Order of two Bloch levels at L in a hexagonal lattice with space group P3̄m1

A particle in the infinite continuum has H = −∇² + V, with

V = −0.4 C₁ − 0.2 C₂
C₁ = cos(x − z) + cos(y + z) + cos(x − y + z)
C₂ = cos 2x + cos 2y + cos(2x − 2y)

The coordinates are the phases bᵢ·r of the cell's reciprocal basis, so ∇² = ∂x² + ∂x∂y + ∂y² + 1.5∂z², with energies in units of ħ²b₁²/2m. Reciprocal vectors G = (h, j, l) have integer entries, and |G|² = h² + hj + j² + 1.5l².

At Bloch vector k = (1/2, 0, 1/2), sector A is even under (x, y, z) → (−x, −x + y, −z), and odd under (x, x − y, z). Sector B is odd under (x, x − y, z) and (−x, −x + y, −z). Bound their lowest levels, E_A and E_B, and Δ = E_B − E_A.

Bounds are rounded outwards (lower ones down, upper ones up), and each term in a sum's upper bound is rounded up. Percentages and bounds on Δ come from the printed numbers.

Term by term, V ≥ v = −(0.4×3 + 0.2×3) = −1.8.

Sector A has symmetrized waves of kinetic energy 1.125, 2.125, 2.125, …, of which ten are needed.

function | kinetic energy t | mean square
f₁ = sin(x/2 − y) cos(z/2) | 1.125 | 1/4
f₂ = sin(3x/2 − y + z/2) − sin(x/2 + y + z/2) | 2.125 | 1
f₃ = sin(3x/2 − y − z/2) − sin(x/2 + y − z/2) | 2.125 | 1
f₄ = sin(3x/2 − 2y + z/2) + sin(x/2 − 2y − z/2) | 3.625 | 1
f₅ = sin(5x/2 − y + z/2) − sin(3x/2 + y + z/2) | 5.125 | 1
f₆ = sin(5x/2 − y − z/2) − sin(3x/2 + y − z/2) | 5.125 | 1
f₇ = sin(3x/2 − y − 3z/2) − sin(x/2 + y − 3z/2) | 5.125 | 1
f₈ = sin(3x/2 − 2y + 3z/2) + sin(x/2 − 2y − 3z/2) | 6.625 | 1
f₉ = sin(5x/2 − 3y + z/2) + sin(x/2 − 3y − z/2) | 8.125 | 1
f₁₀ = sin(5x/2 − 3y − z/2) + sin(x/2 − 3y + z/2) | 8.125 | 1

C₁f₁ = (1/4) f₃ + (1/4) f₄ + (1/4) f₇ + (1/4) f₈
C₂f₁ = −(1/4) f₂ − (1/4) f₃ + (1/4) f₅ + (1/4) f₆ + (1/4) f₉ + (1/4) f₁₀
Vf₁ = 0.05 f₂ − 0.05 f₃ − 0.1 f₄ − 0.05 f₅ − 0.05 f₆ − 0.1 f₇ − 0.1 f₈ − 0.05 f₉ − 0.05 f₁₀

So f₁ has energy θ = 1.125, and squared couplings (after normalization) w₂ = 0.05²×4 = 0.01, w₃ = 0.05²×4 = 0.01, w₄ = 0.1²×4 = 0.04, w₅ = 0.05²×4 = 0.01, w₆ = 0.05²×4 = 0.01, w₇ = 0.1²×4 = 0.04, w₈ = 0.1²×4 = 0.04, w₉ = 0.05²×4 = 0.01 and w₁₀ = 0.05²×4 = 0.01. W = V − v is nonnegative with mean 1.8 in f₁, so Cauchy–Schwarz gives W ≥ |Wf₁⟩⟨Wf₁|/⟨f₁, Wf₁⟩ (Aronszajn). This rank-one term lifts the lowest level of −∇² + v from −0.675 to at least E, for any E between that and the next level, 0.325, at which Σ w/(t + v − E) ≤ 1.8²/(E + 0.675) − 1.8. At E = 0.31 the left side is 0.02/0.015 + 0.04/1.515 + 0.06/3.015 + 0.04/4.515 + 0.02/6.015 ≤ 1.334 + 0.027 + 0.020 + 0.009 + 0.004 = 1.394 and the right is at least 1.489, so E_A ≥ 0.31. V averages 0 in f₄, so f₁ + u f₄ has energy (1.125 − 0.8 u + 14.5 u²)/(1 + 4 u²), and u = 0.04 gives E_A ≤ 1.11.

Sector B starts at t = 1.125, 2.125, 2.125, …, of which ten are needed.

function | t | mean square
g₁ = sin(x/2 − y) sin(z/2) | 1.125 | 1/4
g₂ = cos(3x/2 − y + z/2) − cos(x/2 + y + z/2) | 2.125 | 1
g₃ = cos(3x/2 − y − z/2) − cos(x/2 + y − z/2) | 2.125 | 1
g₄ = cos(3x/2 − 2y + z/2) − cos(x/2 − 2y − z/2) | 3.625 | 1
g₅ = cos(5x/2 − y + z/2) − cos(3x/2 + y + z/2) | 5.125 | 1
g₆ = cos(5x/2 − y − z/2) − cos(3x/2 + y − z/2) | 5.125 | 1
g₇ = cos(3x/2 − y − 3z/2) − cos(x/2 + y − 3z/2) | 5.125 | 1
g₈ = cos(3x/2 − 2y + 3z/2) − cos(x/2 − 2y − 3z/2) | 6.625 | 1
g₉ = cos(5x/2 − 3y + z/2) − cos(x/2 − 3y − z/2) | 8.125 | 1
g₁₀ = cos(5x/2 − 3y − z/2) − cos(x/2 − 3y + z/2) | 8.125 | 1

C₁g₁ = −(1/4) g₃ + (1/4) g₄ + (1/4) g₇ − (1/4) g₈
C₂g₁ = (1/4) g₂ − (1/4) g₃ − (1/4) g₅ + (1/4) g₆ − (1/4) g₉ + (1/4) g₁₀
Vg₁ = −0.05 g₂ + 0.15 g₃ − 0.1 g₄ + 0.05 g₅ − 0.05 g₆ − 0.1 g₇ + 0.1 g₈ + 0.05 g₉ − 0.05 g₁₀

Here θ = 1.125, and w₂ = 0.05²×4 = 0.01, w₃ = 0.15²×4 = 0.09, w₄ = 0.1²×4 = 0.04, w₅ = 0.05²×4 = 0.01, w₆ = 0.05²×4 = 0.01, w₇ = 0.1²×4 = 0.04, w₈ = 0.1²×4 = 0.04, w₉ = 0.05²×4 = 0.01 and w₁₀ = 0.05²×4 = 0.01. Now W has mean 1.8, and E = 0.26 lies between −0.675 and 0.325. The sum is 0.1/0.065 + 0.04/1.565 + 0.06/3.065 + 0.04/4.565 + 0.02/6.065 ≤ 1.539 + 0.026 + 0.020 + 0.009 + 0.004 = 1.598, against 1.8²/0.935 − 1.8 ≥ 1.665, so E_B ≥ 0.26. V averages 0 in g₃, so g₁ + u g₃ has energy (1.125 + 1.2 u + 8.5 u²)/(1 + 4 u²), and u = −0.14 gives E_B ≤ 1.05.

So far −0.85 ≤ Δ ≤ 0.74, which leaves the order open. Now let P project on a sector's n functions of least kinetic energy, listed above or not. Ritz's upper bound ignores the rest. Schur's lower bound keeps the couplings to them, but lowers V to −1.8 among them. Aronszajn's lowers W = V + 1.8 ≥ 0 to WP(PWP)⁻¹PW, and also bounds the second level, which Temple's inequality needs.

sector | n | Ritz (upper) | Schur | Aronszajn | Temple | (upper − best lower)/splitting | time
A | 1 | 1.13 | 0.29 | 0.31 | no bound | 1012% | 4 ms
A | 3 | 1.108 | 1.018 | 1.022 | 0.851 | 106% | 3 ms
A | 10 | 1.078 | 1.061 | 1.062 | 1.004 | 20% | 5 ms
A | 23 | 1.06643 | 1.06621 | 1.06622 | 1.06431 | 0.26% | 6 ms
A | 53 | 1.066262 | 1.066250 | 1.066250 | 1.066084 | 0.015% | 11 ms
A | 120 | 1.06625168 | 1.06625166 | 1.06625166 | 1.06625137 | 2.5×10⁻⁵% | 31 ms
B | 1 | 1.13 | 0.20 | 0.26 | no bound | 1074% | 4 ms
B | 3 | 1.029 | 0.940 | 0.945 | 0.778 | 104% | 4 ms
B | 10 | 0.997 | 0.980 | 0.980 | 0.928 | 21% | 5 ms
B | 23 | 0.98564 | 0.98516 | 0.98517 | 0.98186 | 0.58% | 6 ms
B | 53 | 0.985259 | 0.985244 | 0.985245 | 0.985075 | 0.017% | 12 ms
B | 120 | 0.98524638 | 0.98524635 | 0.98524635 | 0.98524603 | 3.7×10⁻⁵% | 32 ms

Hence −0.08100533 ≤ Δ ≤ −0.08100528, and B is lower. Among all the levels at this k (uncertified), E_A is band 6 and E_B is band 5.

First-order perturbation theory gives Δ = 0, missing the splitting. Second order gives 1.125 − 0.02/1 − 0.04/2.5 − 0.06/4 − 0.04/5.5 − 0.02/7 ≈ 1.0639 for A, which is provably too low, by about 2.9% of |Δ|. For B it gives 1.125 − 0.1/1 − 0.04/2.5 − 0.06/4 − 0.04/5.5 − 0.02/7 ≈ 0.9839, which is provably too low, by about 1.7% of |Δ|.

Against E_B ≈ 0.98525, at n = 10 the Ritz value, 0.99695, is 0.01170 too high and the Schur bound, 0.98034, is 0.00491 too low. The omitted part of the state has mean kinetic energy 7.0 and mean potential −0.1 (uncertified), where the bound assumes −1.8. Giving every omitted function the least of their kinetic energies, 5.625, makes the Schur bound 0.97199, which multiplies its error by 2.7.